The form factor and kinetic energy of a muon around an exponentially smeared nucleus, for l = 2

One particle moves in the 3D continuum with H = −½∇² + V, where V = −1/r + (1/r + 1/2) exp(−r). Its lowest state with angular momentum l = 2 is ψ, with energy E₀. Enclose the form factor F = ⟨sin(qr)/(qr)⟩ at q = 1/8 and the kinetic energy ⟨T⟩, using trial functions that are r² exp(−κr) times a polynomial of n terms. Bounds are rounded outwards. Widths are taken from the printed bounds; other table entries, intermediate steps and diagnostics use unrounded values.

The bound τ is rounded up, except where it multiplies another number. The table's energies E and the margin after “within” are rounded up too.

The exponential terms are positive, so V ≥ −1/r, and the second l = 2 level is at least that Coulomb problem's, β = −1/32.

Take the radial trial function φ = g = r² exp(−3r/10). Averages over the density g²r² are [rᵏ exp(−μr)] = (243/6250000)(k + 6)!/(3/5 + μ)^(k + 7). Hφ = hg, with h = −1/(10r) − 9/200 + (1/r + 1/2) exp(−r). So E = [h] ≈ −1/100 − 9/200 + 729/2621440 + 0.0005214214 ≈ −0.054200, and [h²] ≈ 0.00295911, which before rounding leaves the variance σ² ≈ 2.1414×10⁻⁵. By Temple and Eckart, φ's angle to ψ has tan θ ≤ τ = σ/(β − E) = 0.0046275/0.022950 ≈ 0.20164.

Expanding ⟨ψ|A|φ⟩ about either state shows that their means differ by at most τ(Δ + Δ_ψ), where Δ and Δ_ψ are the standard deviations of A in φ and ψ. For A = sin(r/8)/(r/8), φ has ⟨A⟩ ≈ 0.6643 and ⟨A²⟩ ≈ 0.48496, so Δ = 0.2089. The gap limits ψ's spread: Aψ's excited part has the energy ½⟨A′²⟩, so Δ_ψ² ≤ ⟨A′²⟩/(2(β − E)) ≤ 0.2918², as |A′| ≤ 1/16. So ⟨A⟩ ≤ 0.6643 + 0.2016×(0.2089 + 0.2918) ≈ 0.7653, and likewise ⟨A⟩ ≥ 0.563.

Take A = T. For l = 2, the kinetic energy T obeys T/2 − 1/r ≥ −1/9, so T ≤ 2(H + 1/9). The error δ = φ − ψ cos θ has ‖δ‖² ≤ τ²/(1 + τ²) = 0.0391 and, by Temple, ⟨δ|H − E₀|δ⟩ = E − E₀ ≤ σ²/(β − E) = 0.0009331. So ⟨δ|T|δ⟩ ≤ 2(0.000933 + 0.0391×0.05691) ≈ 0.00632. In φ, ⟨A⟩ = 9/200 = 0.045, and since √⟨A⟩ is a norm, cos θ √⟨A⟩ in ψ is within 0.0795 of 0.2121. That gives [0.0176, 0.0885].

Each row takes the round κ with the least τ, in a range set by a numerical estimate of ⟨r⟩, with round coefficients up to n = 2 and Ritz vectors beyond, all evaluated in exact rationals. The times leave out the search:
n | κ | ms | E | σ | τ | F in φ | in ψ | ⟨T⟩ in φ | in ψ
1 | 3/10 | 0.5 | −0.0542004 | 0.00463 | 0.202 | 0.6643 | [0.563, 0.766] | 0.04500 | [0.0176, 0.0885]
2 | 2/5 | 1 | −0.0543854 | 0.00230 | 0.0995 | 0.7196 | [0.673, 0.766] | 0.05349 | [0.0367, 0.0742]
3 | no smaller τ found | – | – | – | – | – | – | – | –
4 | 2/5 | 3 | −0.0544659 | 0.00121 | 0.0520 | 0.7026 | [0.677, 0.728] | 0.05109 | [0.0421, 0.0611]
6 | 2/5 | 5 | −0.0544676 | 0.000252 | 0.0109 | 0.7028 | [0.697, 0.709] | 0.05112 | [0.0491, 0.0532]
8 | 3/8 | 9 | −0.0544677 | 0.000137 | 0.00592 | 0.7028 | [0.7000, 0.7057] | 0.05112 | [0.0500, 0.0522]
12 | 1/2 | 19 | −0.0544677 | 9.85×10⁻⁶ | 0.000425 | 0.70284 | [0.70263, 0.70304] | 0.05112 | [0.05104, 0.05120]

The last intervals are 0.058% and 0.31% of their middles wide. Finite differences (uncertified) give F = 0.7028 and ⟨T⟩ = 0.05112, and the rest of the spectrum from −0.0307, so β keeps 98% of the gap. The worked φ's true tan θ is 0.098, against 0.21. For F, the true Δ_ψ is 0.187, against the last row's bound of 0.291.